Ising model on the triangular lattice, with J₁, J₃, Y and h

The infinite triangular lattice consists of the integer points (x, y), with metric R² = x² + xy + y². Each site has a spin σ = ±1, and H = Σ J σᵢσⱼ + Σ Y σᵢσⱼσₖσₗ − Σ h σᵢ, counting each pair once, with couplings labelled by symmetry class. Y acts on every image of the rhombus (0,0), (1,0), (0,1), (1,1) (3 per site).

class | R² | example | pairs per site
1 | 1 | (0,0) to (1,0) | 3
3 | 4 | (0,0) to (2,0) | 3

Bound the ground-state energy per site, E₀, for (J₁, J₃, Y, h) = (3, 2, 1, 4), (3, 1, −1, 3), (4, 1, 1, 37), (3, 1, 1, 25) and (−4, 4, −2, 1).

With spatial averages M = ⟨σ⟩, C = ⟨σᵢσⱼ⟩ and U = ⟨σᵢσⱼσₖσₗ⟩, the energy per site is E = 3J₁C₁ + 3J₃C₃ + 3YU − hM. An inequality that holds in every state of a small cluster can be averaged over all the cluster's symmetry images. That makes it a linear constraint on these moments in any configuration, periodic or not. Below, a, b, c, … are the values on a cluster's sites, in order, and brackets give the classes of their pairs. Each step adds a constraint that the last optimum violates, and minimizes E again. The steps were picked from a wider search, with the final certificate known.

For (3, 2, 1, 4), E = −4M + 9C₁ + 6C₃ + 3U. Term by term, E ≥ −22 at the moments (M, C₁, C₃, U) = (1, −1, −1, −1).
On the pair a (0,0), b (1,0) [in class 1], L₁ = ⟨(1−a)(1−b)⟩ = 1 − 2M + C₁ ≥ 0. It was −2 at the last optimum; now linear programming gives E ≥ −18 at (0, −1, −1, −1).
On the equilateral triangle a (0,0), b (1,0), c (0,1) [all pairs in class 1], ⟨(a+b+c)²⟩ = 3 + 6C₁ ≥ 1, as the sum is odd, so L₂ = 1 + 3C₁ ≥ 0. It was −2; now E ≥ −40/3 at (1/3, −1/3, −1, −1).
On (0,0), (2,0) [in class 3], L₃ = ⟨(1−a)(1−b)⟩ = 1 − 2M + C₃ ≥ 0. It was −2/3; now E ≥ −12 at (0, −1/3, −1, −1).
On (0,0), (2,0), (0,2) [all pairs in class 3], (a+b+c)² ≥ 1 gives L₄ = 1 + 3C₃ ≥ 0. It was −2; now E ≥ −28/3 at (1/3, −1/3, −1/3, −1).
On the rhombus a (0,0), b (1,0), c (0,1), d (1,1), add these lines, whose means follow the arrows:
  ab + ac + bd + cd → 4C₁
  2abcd → 2U
Over 2⁴ states the least sum is −2, so L₅ = 1 + 2C₁ + U ≥ 0. It was −2/3; now E ≥ −22/3 at (1/3, −1/3, −1/3, −1/3).
The certificate is E + 22/3 = 2L₁ + (1/3)L₂ + 2L₄ + 3L₅, in which no term is negative. From above, a search of periodic cells suggests σ = −1 only where x − y ≡ 0 mod 3 (3-site √3×√3 cell). Per cell 6 of 9 and 6 of 9 pairs are antiparallel, which matches the optimum, so E₀ = −22/3.
Relative to the ordering energy (a uniformly random configuration’s energy minus this one’s), 22/3, the gap went 200%, 145%, 82%, 64%, 27%, 0, and dropping one constraint reopens it to 9.1% (L₂), 36% (L₄) or 27% (L₅). Dropping just L₁ costs nothing. For general couplings the multipliers are h/2 on L₁, (6J₁ − 12Y − h)/6 on L₂, J₃ on L₄ and 3Y on L₅. Varying Y alone, the proof holds for 0 ≤ Y ≤ 7/6.

For (3, 1, −1, 3), E = −3M + 9C₁ + 3C₃ − 3U. With L₁ to L₅, E ≥ −8 at (1/3, −1/3, −1/3, 1).
On the sites of L₅, add:
  −2(a + b + c + d) → −8M
  2bc + ab + ac + bd + cd → 6C₁
  −2abcd → −2U
Over 2⁴ states the least sum is −4, so L₆ = 2 − 4M + 3C₁ − U ≥ 0. It was −4/3; now E ≥ −7 at (0, −1/3, −1/3, 1).
On a (0,0), b (1,0), c (2,0), d (0,1), e (1,1), add:
  ac → C₃
  −(abde + bcde) → −2U
Over 2⁵ states the least sum is −1, so L₇ = 1 + C₃ − 2U ≥ 0. It was −4/3; now E ≥ −11/2 at (1/6, −1/3, −1/3, 1/3).
On the sites of L₇, add:
  −(a + c + d + e) − 2b → −6M
  ab + bc + bd + be → 4C₁
  ac → C₃
  −(abde + bcde) → −2U
Over 2⁵ states the least sum is −3, so L₈ = 3 − 6M + 4C₁ + C₃ − 2U ≥ 0. It was −1/3; now E ≥ −16/3 at (1/9, −1/3, −1/3, 1/3).
On a (0,0), b (1,0), c (2,0), d (0,1), e (1,1), f (0,2), add:
  −(a + b + c + d + e + f) → −6M
  bd + be + de → 3C₁
  ac + af + cf → 3C₃
  −(abde + bcde + bdef) → −3U
Over 2⁶ states the least sum is −3, so L₉ = 1 − 2M + C₁ + C₃ − U ≥ 0. It was −2/9; now E ≥ −5 at (0, −1/3, −1/3, 1/3).
The certificate is E + 5 = (5/2)L₂ + (1/4)L₄ + (3/4)L₇ + (3/2)L₉. Take σ = −1 only where x − y ≡ 0, 1 mod 4 (4-site cell). Per cell 8 of 12 and 8 of 12 pairs are antiparallel, which matches the optimum, so E₀ = −5.
Relative to the ordering energy, 5, the gap went 60%, 40%, 10%, 6.7%, 0, and dropping one constraint reopens it to 54% (L₂), 10% (L₄), 20% (L₇) or 6.7% (L₉). The simpler choice of σ = −1 only where x − y ≡ 0 mod 3 (3-site √3×√3 cell) has moments (1/3, −1/3, −1/3, −1/3), so the certificate's nonzero term is L₇ = 4/3, and it lies (3/4)·(4/3) = 1 above the lower bound.

For (4, 1, 1, 37), E = −37M + 12C₁ + 3C₃ + 3U. With L₁ to L₉, E ≥ −25 at (1, 1, 1, −1).
On the sites of L₅, add:
  −(ab + ac + bd + cd) → −4C₁
  2abcd → 2U
Over 2⁴ states the least sum is −2, so L₁₀ = 1 − 2C₁ + U ≥ 0. It was −2; now E ≥ −43/2 at (1/2, 0, 0, −1).
On the sites of L₇, add:
  ac → C₃
  abde + bcde → 2U
Over 2⁵ states the least sum is −1, so L₁₁ = 1 + C₃ + 2U ≥ 0. It was −1; now E ≥ −21 at (3/5, 1/5, 1/5, −3/5).
On the sites of L₉, add:
  −(b + d + e) − 3(a + c + f) → −12M
  −(bd + be + de) → −3C₁
  3(ac + af + cf) → 9C₃
  3(abde + bcde + bdef) → 9U
Over 2⁶ states the least sum is −9, so L₁₂ = 3 − 4M − C₁ + 3C₃ + 3U ≥ 0. It was −4/5; now E ≥ −62/3 at (2/3, 1/3, 1/3, −1/3).
On the centred hexagon a (1,0), b (2,0), c (0,1), d (1,1), e (2,1), f (0,2), g (1,2), add:
  −2(a + b + c + e + f + g) → −12M
  −3(ab + ac + be + cf + eg + fg) − 4(ad + bd + cd + de + df + dg) → −42C₁
  6(ag + bf + ce) → 18C₃
  6(abcd + abde + acdf + bdeg + cdfg + defg) → 36U
Over 2⁷ states the least sum is −24, so L₁₃ = 4 − 2M − 7C₁ + 3C₃ + 6U ≥ 0. It was −2/3; now E ≥ −143/7 at (5/7, 3/7, 3/7, −1/7).
The certificate is E + 143/7 = (227/14)L₁ + (27/14)L₃ + (6/7)L₁₀ + (5/14)L₁₃. Take σ = −1 only where 2x − y ≡ 0 mod 7 (7-site √7×√7 cell). Per cell 6 of 21 and 6 of 21 pairs are antiparallel, which matches the optimum, so E₀ = −143/7.
Relative to the ordering energy, 143/7, the gap went 22%, 5.2%, 2.8%, 1.2%, 0, and dropping one constraint reopens it to 31% (L₁), 3.8% (L₃), 2.8% (L₁₀) or 1.2% (L₁₃). For general couplings the multipliers are (12J₁ − 30J₃ + 24Y + 5h)/14 on L₁, (24J₃ + 3h − 18J₁ − 36Y)/14 on L₃, (3h − 18J₁ − 18J₃ − 15Y)/7 on L₁₀ and (6J₁ + 6J₃ + 12Y − h)/14 on L₁₃. Varying J₃ alone, the proof holds for 1/6 ≤ J₃ ≤ 4/3. Below 1/6 the structure is beaten by σ = +1 everywhere, with moments (1, 1, 1, 1). Above 4/3 it is beaten by σ = −1 only where x − y ≡ 0 mod 5 (5-site cell), with moments (3/5, 1/5, 1/5, −1/3).

For (3, 1, 1, 25), E = −25M + 9C₁ + 3C₃ + 3U. With L₁ to L₁₃, E ≥ −68/5 at (3/5, 1/5, 1/5, −1/3).
The certificate is E + 68/5 = (21/2)L₁ + (3/10)L₃ + (4/5)L₁₂ + (1/10)L₁₃. Take σ = −1 only where x − y ≡ 0 mod 5 (5-site cell). Per cell 6 of 15 and 6 of 15 pairs are antiparallel, which matches the optimum, so E₀ = −68/5.
Relative to the ordering energy, 68/5, dropping one constraint reopens the gap to 33% (L₁), 0.84% (L₃), 2.9% (L₁₂) or 0.49% (L₁₃). As U = −1/3 + (1/3)L₁ − L₃ + (1/3)L₁₂, any configuration within ε of E₀ has −1/3 − (10/3)ε ≤ U ≤ −1/3 + (5/12)ε.

For (−4, 4, −2, 1), E = −M − 12C₁ + 12C₃ − 6U. With L₁ to L₁₃, E ≥ −85/6 at (1/6, 2/3, −1/3, 1/3).
On (0,0), (1,0), (2,0) [ab, bc in class 1; ac in 3], (a−b+c)² ≥ 1 gives L₁₄ = 1 − 2C₁ + C₃ ≥ 0. It was −2/3; now E ≥ −31/3 at (1/3, 1/3, −1/3, 1/3).
On a (0,0), b (1,0), c (2,0), d (0,1), e (1,1), f (2,1), g (0,2), add:
  −(a + c + f + g) → −4M
  cf − (ad + dg) → −C₁
  2ag + ac + cg + df → 5C₃
  −(abde + bcde + bcef + bdeg) → −4U
Over 2⁷ states the least sum is −4, so L₁₅ = 4 − 4M − C₁ + 5C₃ − 4U ≥ 0. It was −2/3; now E ≥ −61/6 at (1/6, 1/3, −1/3, 1/3).
On a (1,−1), b (0,0), c (1,0), d (2,0), e (−1,1), f (0,1), g (1,1), k (0,2), add:
  −2(a + d + e + k) → −8M
  −(ab + be + dg + gk) → −4C₁
  3(ae + dk) + 2(ag + bd + bk + eg) → 14C₃
  −2(abcf + bcef + cdfg + cfgk) − 4bcfg → −12U
Over 2⁸ states the least sum is −10, so L₁₆ = 5 − 4M − 2C₁ + 7C₃ − 6U ≥ 0. It was −2/3; now E ≥ −10 at (0, 1/3, −1/3, 1/3).
The certificate is E + 10 = (3/4)L₄ + (9/4)L₇ + (23/4)L₁₄ + (1/4)L₁₆. Take σ = −1 only where y ≡ 0, 1 mod 4 (4-site cell). Per cell 4 of 12 and 8 of 12 pairs are antiparallel, which matches the optimum, so E₀ = −10.
Relative to the ordering energy, 10, the gap went 42%, 3.3%, 1.7%, 0, and dropping one constraint reopens it to 15% (L₄), 30% (L₇), 38% (L₁₄) or 1.7% (L₁₆). The simpler choice of σ = +1 everywhere has moments (1, 1, 1, 1), so the certificate's nonzero term is L₄ = 4, and it lies (3/4)·4 = 3 above the lower bound.

The searches whose results were kept took 1 s.